Ground-space overlaps and the gap of a 5-state chain with a matrix-product ground state

On an infinite chain with the states |0⟩, |1⟩, |2⟩, |3⟩, |4⟩, Ω has amplitudes ⋯A(s₁)A(s₂)⋯, where
A(0) = [[0,0,1], [1,0,0], [0,1,0]]
A(1) = [[1,0,0], [0,1,0], [0,0,−1]]
A(2) = [[0,1,0], [0,0,−1], [0,0,0]]
A(3) = [[0,0,0], [0,0,2], [1,0,0]]
A(4) = [[1,0,0], [0,1,0], [0,0,1]]
In H = Σhᵢ, each h projects 2 adjacent sites on the kernel of their density matrix in Ω. Bound the bulk gap Δ.

All bounds are rounded outwards (lower ones down, upper ones up). Percentages come from the printed bounds.

The entries of A(s₁)A(s₂) give the 2-site states that occur in Ω:
(1,1): |03⟩ + |11⟩ + |14⟩ + |20⟩ + |41⟩ + |44⟩
(1,2): |00⟩ + |12⟩ + |21⟩ + |24⟩ + |42⟩
(1,3): −|01⟩ + |04⟩ + |10⟩ − |22⟩ + 2|23⟩ + |40⟩
(2,1): |01⟩ + |04⟩ + |10⟩ − |23⟩ + 2|33⟩ + |40⟩
(2,2): |02⟩ + |11⟩ + |14⟩ − |20⟩ + 2|30⟩ + |41⟩ + |44⟩
(2,3): |00⟩ − |12⟩ + 2|13⟩ + |21⟩ − |24⟩ − 2|31⟩ + 2|34⟩ − |42⟩ + 2|43⟩
(3,1): |00⟩ − |13⟩ + |31⟩ + |34⟩ + |43⟩
(3,2): |01⟩ + |04⟩ − |10⟩ + |32⟩ + |40⟩
(3,3): −|02⟩ + 2|03⟩ + |11⟩ − |14⟩ + |30⟩ − |41⟩ + |44⟩
They span 9 of 25 dimensions. Products of length 2 span all 3×3 matrices and 3 sites have exactly 9 zero-energy states. So on any longer stretch those differ only by their end indices, and Ω is the infinite chain's only one.

Lower bounds. Let εₘ be the least nonzero level of m consecutive terms with open ends. Terms more than 1 apart commute, so their products are ≥ 0, and ‖h‖ ≤ 1. Squaring the block and adding its translates, as Knabe did, then gives Δ ≥ (mεₘ − 1)/(m − 1), which no length below makes positive. A semidefinite program also finds a γ for which H² − γH splits into positive m-term pieces and positive distant products, so Δ ≥ γ.
m | largest matrix | εₘ ≥ | unknowns in the program | γ | seconds
2 | 42 | 0.0858 | 51 | fails (≈ −0.30) | 0.08
3 | 209 | 0.1160 | 2301 | 0.123 | 6

The transfer map E(X) = ΣA(s)XA(s)ᵀ is [[2,1,1], [1,2,5], [1,1,2]] on X₁₁,X₂₂,X₃₃ and [[2,−1,1], [1,0,2], [0,1,0]] on X₁₂,X₂₃,X₃₁ (likewise transposed). From x(x − 1)(x − 5)(x³ − 2x² − x + 3)² = 0 its top eigenvalue is λ = 5, with left eigenvector L = diag(1, 1, 2) and right R = diag(1, 2, 1). The next in modulus is 1.617e^(±0.07πi), so the correlation length is 0.886.

Inner products of n-site ground states are entries of Eⁿ, here block by block:
E²: [[6,5,9], [9,10,21], [5,5,10]]; [[3,−1,0], [2,1,1], [1,0,2]]
E³: [[26,25,49], [49,50,101], [25,25,50]]; [[5,−3,1], [5,−1,4], [2,1,1]]
They fix δ = ‖G_XY G_YZ − G_XYZ‖, where G projects on the zero-energy states of adjacent stretches X, Y, Z. Following Fannes, Nachtergaele and Werner, cover the chain by blocks XY of m terms, s = |X| = |Z| sites apart. Each is at least εₘ(1 − G), and those projectors add up to an operator with gap at least 1 − 2δ. Averaging over the s placements gives Δ ≥ (s/m)εₘ(1 − 2δ):
2+1+2 sites: δ ≤ 0.665, no bound
2+2+2 sites: δ ≤ 0.201, Δ ≥ (2/3)·0.1160·0.598 ≥ 0.0462
Nachtergaele's martingale method instead sorts an excitation by the leftmost site Z at which it leaves the ground space. If YZ has n sites and m terms, X is infinite and δ√n < 1, then Δ ≥ εₘ(1 − δ√n)²/m:
∞+2+1 sites: δ ≤ 0.227, δ√3 ≤ 0.394, Δ ≥ 0.0858·0.606²/2 ≥ 0.0157
∞+3+1 sites: δ ≤ 0.097, δ√4 ≤ 0.194, Δ ≥ 0.1160·0.806²/3 ≥ 0.0251

One site has density matrix [[6,0,0,0,0], [0,5,0,0,1], [0,0,3,−2,0], [0,0,−2,6,0], [0,1,0,0,5]]/25. A single mode Σₓe^(ikx)(Oₓ − ⟨O⟩)Ω is orthogonal to Ω, so Δ is at most its energy f/S, where f and S are the Fourier sums over all x of ⟨O₀†HOₓ⟩ and of the connected Cₓ = ⟨O₀†Oₓ⟩. The 9 best distinct bounds from the |s⟩⟨t| (all of these have ⟨O⟩ = 0), with k the best multiple of π/2 or π/3 for each O:
O | C₀, C₁, C₂ | f | k | S | Δ ≤
|0⟩⟨1| | 1/5, −4/125, 3/625 | 0.2089 − 0.05585 cos k | π | 0.2781 | 0.952
|0⟩⟨2| | 3/25, −2/125, 3/625 | 0.126 − 0.0277 cos k | π | 137/835 | 0.937
|0⟩⟨3| | 6/25, 4/125, 8/625 | 0.2766 − 0.008400 cos k | 0 | 626/1825 | 0.782
|0⟩⟨4| | 1/5, 6/125, 9/625 | 0.209 + 0.0565 cos k | 0 | 123/365 | 0.788
|1⟩⟨2| | 3/25, 1/125, 1/625 | 0.1405 − 0.01646 cos k | 0 | 253/1825 | 0.895
|3⟩⟨0| | 6/25, 4/125, 8/625 | 0.241 − 0.0285 cos k | 0 | 626/1825 | 0.620
|3⟩⟨1| | 1/5, −6/125, 8/625 | 0.2069 − 0.02732 cos k | π | 0.3274 | 0.716
|3⟩⟨4| | 1/5, 6/125, 8/625 | 0.207 + 0.0379 cos k | 0 | 601/1825 | 0.744
|4⟩⟨0| | 6/25, 6/125, 9/625 | 0.3068 + 0.05544 cos k | 0 | 688/1825 | 0.961
Optimizing a plane wave of one tensor that replaces the A's on 1, 2, 3 sites (36, 180, 900 parameters, 7 s) gives Δ ≤ 0.172, 0.149, 0.148 at k = 0.

So 0.123 ≤ Δ ≤ 0.148, a width of 17% of the upper bound. Overlapping blocks reach 31% of the upper bound, and the martingale method 17%.